A donor in a parabolic dot

The confinement has ω_x = 0.25, ω_y = 0.5 and ω_z = 1. In effective atomic units and without spin, H = ½p² + 0.03125x² + 0.125y² + ½z² − 1/r. Enclose E, the lowest level with odd parity under x → −x, even parity under y → −y and odd parity under z → −z, in the 3D continuum.

Bounds, including intermediate ones, are rounded outwards (lower ones down, upper ones up), and each ε up to which W ≥ 0 is proved is rounded down. Gaps and percentages come from the printed numbers.

Expanded, H = H₀ − 1/r with H₀ = ½p² + 0.03125x² + 0.125y² + ½z². Its normal modes have Ω = 0.25 along x, with one quantum of 0.25 for the odd parity; Ω = 0.5 along y; Ω = 1 along z, with one quantum of 1 for the odd parity. So its spectrum in the sector starts at E₀ = 2.125.

Dropping the harmonic terms leaves the Coulomb level n = 3, so E ≥ −1/18. Giving 0.105p² to the attraction puts its level n = 3 at −(1/18)/0.21. Then H₀ − 0.105p² starts at 2.125·√0.79 ≥ 1.8887. Together, E ≥ 1.6241. From above, the trial function r² e^(−λr) with nℓ, abs(m) = 3d, 1 has ⟨H⟩ = 0.5λ² − (1/3)λ + 3.4375/λ², and λ = 1.7 gives E ≤ 2.0678.

To prove E ≥ ε, show that H − ε has no negative eigenvalue. For a share t of the kinetic energy, write H − ε = [t(p² + λ²)/2 − 1/r] + W. The bracket is diagonal in the Sturmians, which are Coulomb functions with the common exponent λ and ⟨1/r⟩ = 1. Its entries are tλn − 1, with n = radial nodes + ℓ + 1, so only the first few are negative. If W ≥ 0, then W ≥ WP(PWP)⁻¹PW for any projector P (Aronszajn), and with P on a few Sturmians that leaves a finite matrix. For one function φ, with w = ⟨s, Wφ⟩ on each Sturmian s, the determinant changes sign, so that one negative eigenvalue is lifted, if ⟨φ, Wφ⟩ + Σw²/(tλn − 1) < 0. Sturmians left out of a table have w = 0.

Take t = 0.147, λ = 2 and ε = 1.668. Then H₀ − 0.0735p² starts at 2.125·√0.853 ≥ 1.9626. That is at least ε + tλ²/2 = 1.962, so W ≥ 0. For the single Sturmian φ with nℓ, abs(m) = 3d, 1,
  Wφ = [5.118/r − 3.668 + 0.03125x² + 0.125y² + ½z²]φ.
The table has each operator's element between s and φ at λ = 1. By scaling, w is their sum with the weights −3.668/2 = −1.834, 0.03125/2³ ≈ 0.0039063, 0.125/2³ = 0.015625 and 0.5/2³ = 0.0625, plus 5.118 for s = φ.
s (nℓ, abs(m)) | overlap | x² | y² | z² | w | tλn − 1 | w²/(tλn − 1)
3d, 1 | 3 | 18 | 6 | 18 | 0.9051 | −0.118 | −6.942
4d, 1 | −√6/2 | −9√6 | −3√6 | −9√6 | 0.6674 | 0.176 | 2.531
5d, 1 | 0 | 18√21/7 | 6√21/7 | 18√21/7 | 0.8439 | 0.47 | 1.515
5g, 3 | 0 | 15√2/2 | −15√2/2 | 0 | −0.1243 | 0.47 | 0.03287
5g, 1 | 0 | −45√14/14 | −15√14/14 | 30√14/7 | 0.8926 | 0.47 | 1.695
6d, 1 | 0 | −9√14/14 | −3√14/14 | −9√14/14 | −0.1723 | 0.764 | 0.03886
6g, 3 | 0 | −3√5/2 | 3√5/2 | 0 | 0.03931 | 0.764 | 0.0020
6g, 1 | 0 | 9√35/14 | 3√35/14 | −6√35/7 | −0.2823 | 0.764 | 0.1043
The last column and ⟨φ, Wφ⟩ = 0.9051 add up to −0.12 < 0. That lifts the bracket's only negative entry, so E ≥ 1.668.

A mixture φ = Σ c·s does better, at t = 0.14, λ = 2 and ε = 1.681. Then H₀ − 0.07p² starts at 2.125·√0.86 ≥ 1.9706. That covers ε + tλ²/2 = 1.961. With ⟨X⟩ for ⟨s, Xφ⟩ at λ = 2,
  w = ⟨s, Wφ⟩ = 1.72·n·c − 3.681⟨1⟩ + 0.03125⟨x²⟩ + 0.125⟨y²⟩ + 0.5⟨z²⟩.
s (nℓ, abs(m)) | c | ⟨1⟩ | ⟨x²⟩ | ⟨y²⟩ | ⟨z²⟩ | w | tλn − 1 | w²/(tλn − 1)
3d, 1 | 10 | 16.22474 | 28.04173 | 9.347242 | 24.53392 | 6.1884 | −0.16 | −239.35
4d, 1 | −2 | −9.18831 | −36.9094 | −12.3031 | −29.7491 | 2.4963 | 0.12 | 51.929
5d, 1 | −1 | −0.6291713 | 17.97810 | 5.992699 | 10.32344 | 0.18860 | 0.4 | 0.0889
5g, 3 | 0 | 0 | 17.904 | −17.904 | 0 | −1.6785 | 0.4 | 7.0434
5g, 1 | −1 | −2.5000 | −25.926 | −8.6420 | 13.943 | 5.6836 | 0.4 | 80.758
6d, 1 | 0 | 1.22474 | 1.98841 | 0.662803 | 6.67591 | −1.0253 | 0.68 | 1.5459
6g, 3 | 0 | 0 | −5.7399 | 5.7399 | 0 | 0.53812 | 0.68 | 0.426
6g, 1 | 0 | 0.79057 | 11.845 | 3.9483 | 3.7735 | −0.15964 | 0.68 | 0.0375
7d, 1 | 0 | 0 | −4.9434 | −1.6478 | −6.5059 | −3.6134 | 0.96 | 13.601
7g, 3 | 0 | 0 | −2.2547 | 2.2547 | 0 | 0.21138 | 0.96 | 0.0465
7g, 1 | 0 | 0 | 0.28121 | 0.093735 | −8.7182 | −4.3386 | 0.96 | 19.608
7i, 3 | 0 | 0 | −3.3109 | 3.3109 | 0 | 0.31040 | 0.96 | 0.100
7i, 1 | 0 | 0 | 5.2351 | 1.7450 | −6.9801 | −3.1083 | 0.96 | 10.064
8d, 1 | 0 | 0 | 1.2971 | 0.43237 | 1.5181 | 0.85363 | 1.24 | 0.58765
8g, 3 | 0 | 0 | 1.1440 | −1.1440 | 0 | −0.10725 | 1.24 | 0.00928
8g, 1 | 0 | 0 | −0.91799 | −0.30600 | 2.6145 | 1.2403 | 1.24 | 1.2406
8i, 3 | 0 | 0 | 0.88489 | −0.88489 | 0 | −0.082958 | 1.24 | 0.00555
8i, 1 | 0 | 0 | −1.3991 | −0.46638 | 1.8655 | 0.83073 | 1.24 | 0.55654
Here Σ cw = 51.02 and the last column sums to −51.70. Their total is negative, so E ≥ 1.681.

Now P takes all Sturmians with n ≤ N. The upper bound is Rayleigh–Ritz's in the same shells, with its own λ, and both are checked in interval arithmetic.
N | functions | λ | t | lower | upper | gap/binding | seconds, given λ
3 | 1 | 1.9 | 0.156 | 1.669 | 2.07 | 0.94 | 0.01
4 | 2 | 2.5 | 0.107 | 1.673 | 1.97 | 0.70 | 0.01
5 | 5 | 2.1 | 0.1315 | 1.6895 | 1.776 | 0.20 | 0.02
7 | 14 | 2.1 | 0.1298 | 1.6957 | 1.715 | 0.045 | 0.02
9 | 30 | 2.5 | 0.1011 | 1.69863 | 1.7022 | 0.0084 | 0.03
12 | 70 | 2.5 | 0.101 | 1.699187 | 1.69955 | 8.5e-4 | 0.05
16 | 168 | 3 | 0.07625 | 1.6992357 | 1.6992474 | 2.7e-5 | 0.3
22 | 440 | 5 | 0.03137 | 1.6992385 | 1.6992402 | 4.0e-6 | 2
The binding energy obeys 0.4257598 ≤ E₀ − E ≤ 0.4257615, and relative gaps use its lower end. The earlier lower bounds fall short of the best upper one by 412% (free atom), 18% (shared kinetic energy), 7.3% (one-function projection) and 4.3% (mixture).

Keeping only the lowest angular momenta, at N = 16 and the same λ, with t searched afresh:
max ℓ | its weight in ψ at N = 22 (uncertified) | lower | upper
2 | 0.8085 | 1.672 | 1.94
4 | 0.1640 | 1.6950 | 1.748
6 | 0.0240 | 1.6985 | 1.7090
8 | 0.0031 | 1.69914 | 1.7010
10 | 3.9e-4 | 1.699219 | 1.69951

At N = 16 and λ = 3, a small t leaves more Sturmians with tλn < 1, and a large t makes W ≥ 0 fail sooner:
t | 1/(tλ) | W ≥ 0 is proved up to ε = | lower
0.008 | 41.7 | 2.0804 | none found
0.02 | 16.7 | 2.0136 | none found
0.04 | 8.33 | 1.9020 | 1.69894
0.07625 | 4.37 | 1.69925 | 1.6992357
0.15 | 2.22 | 1.2841 | 1.284

The best Ritz function's moments (uncertified), with the first trial's in brackets, are ⟨1/r⟩ ≈ 0.454 (0.567), ⟨x²⟩ ≈ 4.31 (2.08), ⟨y²⟩ ≈ 0.880 (0.692) and ⟨z²⟩ ≈ 1.44 (2.08).

Other levels, bounded the same way:
sector | level | lower | upper | level − E ≥ | ≤
even in x, even in y, even in z | 1 | −0.15331 | −0.15330 | −1.85256 | −1.85253
even in x, even in y, odd in z | 1 | 1.23001 | 1.23008 | −0.46924 | −0.46915
odd in x, even in y, even in z | 1 | 0.62627 | 0.62628 | −1.07298 | −1.07295

The sector's lowest level of H + gz² is concave in g, and its slope is the mean ⟨z²⟩. So the chords between lower bounds at ±g and E ≤ 1.6992402 enclose that mean.
g | lower at g | lower at −g | mean ≥ | ≤
0.009 | 1.7121161 | 1.6862494 | 1.430 | 1.444
0.0009 | 1.7005309 | 1.6979439 | 1.4341 | 1.4404
0.00009 | 1.6993678 | 1.6991092 | 1.417 | 1.456